The best order of 6 unequal ions in a linear harmonic trap

6 classical particles move on the x axis: 3 of kind A (charge q = 1, trap energy 0.5x² − 0.1x), 2 of kind B (charge q = 3, trap energy 1.5x² − 1.5x) and 1 of kind C (charge q = 4, trap energy 2x²). A pair at distance r adds qq′/r. Find the order in the ground state, and enclose its energy E₀.

Bounds, including the cost of other orders, are rounded outwards (lower ones down, upper ones up), and the closest rival's energy down and its slack up. Percentages come from the printed bounds.

In a fixed order each pair energy is convex in x′ − x, so it lies above its tangent at trial positions, a constant force qq′/r². The particles then decouple. With G the net force on one from the others and the linear term, minimizing kx²/2 − Gx, where k = q, gives E ≥ E_trial − Σ (kx − G)²/(2k) for that whole order. Take AACABB at −2.83, −2.01, −0.85, 0.21, 1.18, 2.6. For each later particle, a row gives the distance, the pair energy and the force on that particle.
A₁ | 0.82, 1.2195, 1.4872 | 1.98, 2.0202, 1.0203 | 3.04, 0.3289, 0.1082 | 4.01, 0.7481, 0.1866 | 5.43, 0.5525, 0.1017
A₂ | 1.16, 3.4483, 2.9727 | 2.22, 0.4505, 0.2029 | 3.19, 0.9404, 0.2948 | 4.61, 0.6508, 0.1412
C₃ | 1.06, 3.7736, 3.56 | 2.03, 5.9113, 2.912 | 3.45, 3.4783, 1.0082
A₄ | 0.97, 3.0928, 3.1884 | 2.39, 1.2552, 0.5252
B₅ | 1.42, 6.338, 4.4634
particle | G | kx | slack
A₁ | −2.804 | −2.83 | 0.00034
A₂ | −2.0244 | −2.01 | 0.00010
C₃ | −3.4872 | −3.4 | 0.00095
A₄ | 0.2575 | 0.21 | 0.0011
B₅ | 3.6184 | 3.54 | 0.0010
B₆ | 7.7397 | 7.8 | 0.00061
The rows' pair energies sum to 4.8692 + 5.49 + 13.1632 + 4.348 + 6.338, and the trap adds 14.5132. The minimum for AACABB is therefore in [48.7174, 48.7216].

trial for AACABB | lower | upper | gap/E₀
equal spacing 1.1 from −3.05, matched to the equilibrium | 42.4 | 49.5 | 15%
equilibrium rounded to 0.1 | 48.53 | 48.76 | 0.47%
equilibrium rounded to 0.01 | 48.7174 | 48.7216 | 0.0086%
equilibrium rounded to 0.001 | 48.721039 | 48.721060 | 4.3×10⁻⁵%

The closest rival, AAACBB, taken at −2.89, −2.11, −1.43, −0.35, 1.14, 2.57, has the unbalanced forces −0.028, −0.021, 0.091, −0.072, 0.007, 0.024, so it can't go below its energy less its slack, 48.825 − 0.006 = 48.819. Certifying all 60 orders at their equilibria, in interval arithmetic, took 0.1 s. The table has the lowest 14 and the highest two.
rank | order | spacings | E, at least
1 | AACABB | 0.82, 1.16, 1.07, 0.97, 1.41 | 48.721056
2 | AAACBB | 0.78, 0.69, 1.07, 1.49, 1.43 | 48.824
3 | ACAABB | 1.34, 1.04, 0.61, 0.93, 1.40 | 49.034
4 | AACBAB | 0.82, 1.17, 1.47, 0.93, 1.04 | 49.228
5 | AACBBA | 0.82, 1.17, 1.49, 1.34, 1.15 | 49.343
6 | ACABAB | 1.35, 1.08, 0.95, 0.92, 1.03 | 49.406
7 | ACABBA | 1.35, 1.09, 0.96, 1.32, 1.15 | 49.502
8 | CAAABB | 1.06, 0.59, 0.58, 0.91, 1.39 | 49.78
9 | CAABAB | 1.08, 0.62, 0.91, 0.91, 1.02 | 50.09
10 | ACBAAB | 1.36, 1.48, 0.87, 0.61, 1.00 | 50.10
11 | ACBABA | 1.36, 1.50, 0.90, 0.96, 1.14 | 50.10
12 | CAABBA | 1.08, 0.62, 0.92, 1.31, 1.14 | 50.18
13 | ACBBAA | 1.37, 1.51, 1.28, 0.98, 0.78 | 50.44
14 | CABABA | 1.12, 0.96, 0.89, 0.96, 1.13 | 50.65
59 | BABAAC | 0.94, 0.90, 0.81, 0.57, 0.99 | 58.35
60 | BBAAAC | 1.31, 0.80, 0.53, 0.55, 0.98 | 59.18
The first equilibrium's energy is at most 48.721057. So 48.721056 ≤ E₀ ≤ 48.721057, and the ground state is AACABB. Any other order costs at least 0.10 more, about 0.21% of E₀.